Smearing bounds for an electron gas

Point charges Z fill space on a rigid background of charge density −3/(4πr_s³), with Coulomb forces, in Hartree units. We bound the ground-state energy per particle, ε, at r_s = 1.5, 4, 20 and 100.

Species | Fixed share | Z | Principal masses | Statistics
A | 1 | 1 | 1, 1, 2 | Fermi, eight flavours

Bounds are rounded outwards (lower ones down, upper ones up) unless marked "about". Gaps come from the printed numbers.

Following Lieb and Narnhofer, smear each charge over a radius R, with a share Q(y) of it within yR. By Newton's theorem that lowers the repulsion, and with the self-energies Z²α/R added the electrostatic energy is positive. Here α = (1 + ∫₀¹Q²/y² dy)/2. The background costs ZβR²/(2r_s³) more, with β = ∫₀¹y² dQ. The best R = r_s∛(Zα/β) bounds the potential energy by −cZ^(5/3)/r_s, where c = (3/2)∛(α²β).

(a) The density ∝ (1 + 4y²) has Q = (5/17)y³ + (12/17)y⁵, so Q²/y² = (25/289)y⁴ + (120/289)y⁶ + (144/289)y⁸. Then 2α = 1 + 5/289 + 120/2023 + 16/289 = 2290/2023, and β = 3/17 + 60/119 = 81/119. So ∛(α/β) = 0.9404 and c ≤ 0.9029.

(b) The density ∝ y³(1 + 3y³) has Q = (1/3)y⁶ + (2/3)y⁹, so Q²/y² = (1/9)y¹⁰ + (4/9)y¹³ + (4/9)y¹⁶. Then 2α = 1 + 1/99 + 2/63 + 4/153 = 1398/1309, and β = 1/4 + 6/11 = 35/44. So ∛(α/β) = 0.8756 and c ≤ 0.9148.

(c) The density ∝ y³(1 − y²)² has Q = 10y⁶ − 15y⁸ + 6y¹⁰, so Q²/y² = 100y¹⁰ − 300y¹² + 345y¹⁴ − 180y¹⁶ + 36y¹⁸. Then 2α = 1 + 100/11 − 300/13 + 23 − 180/17 + 36/19 = 60992/46189, and β = 15/2 − 12 + 5 = 1/2. So ∛(α/β) = 1.097 and c ≤ 0.9028.

The uniform ball has α = β = 3/5 and c = 9/10, the best of these. Ideal Fermi seas, with the masses' geometric mean, bound the kinetic energy by about 0.34804/r_s². From above, fermions take the best of a Fermi sea, a polarized one and a polarized determinant of Gaussians on a bcc lattice.

r_s | 1.5 | 4 | 20 | 100
ε ≥, (a) | −0.4473 | −0.2040 | −0.04428 | −0.008995
ε ≥, (b) | −0.4552 | −0.2070 | −0.04487 | −0.009114
ε ≥, (c) | −0.4472 | −0.2040 | −0.04427 | −0.008994
ε ≥, uniform balls | −0.4454 | −0.2033 | −0.04413 | −0.008966
ε ≤ | −0.0357 (sea) | −0.0557 (polarized) | −0.02951 (crystal) | −0.007588 (crystal)
best gap/(0.9/r_s) | 68% | 66% | 32% | 15%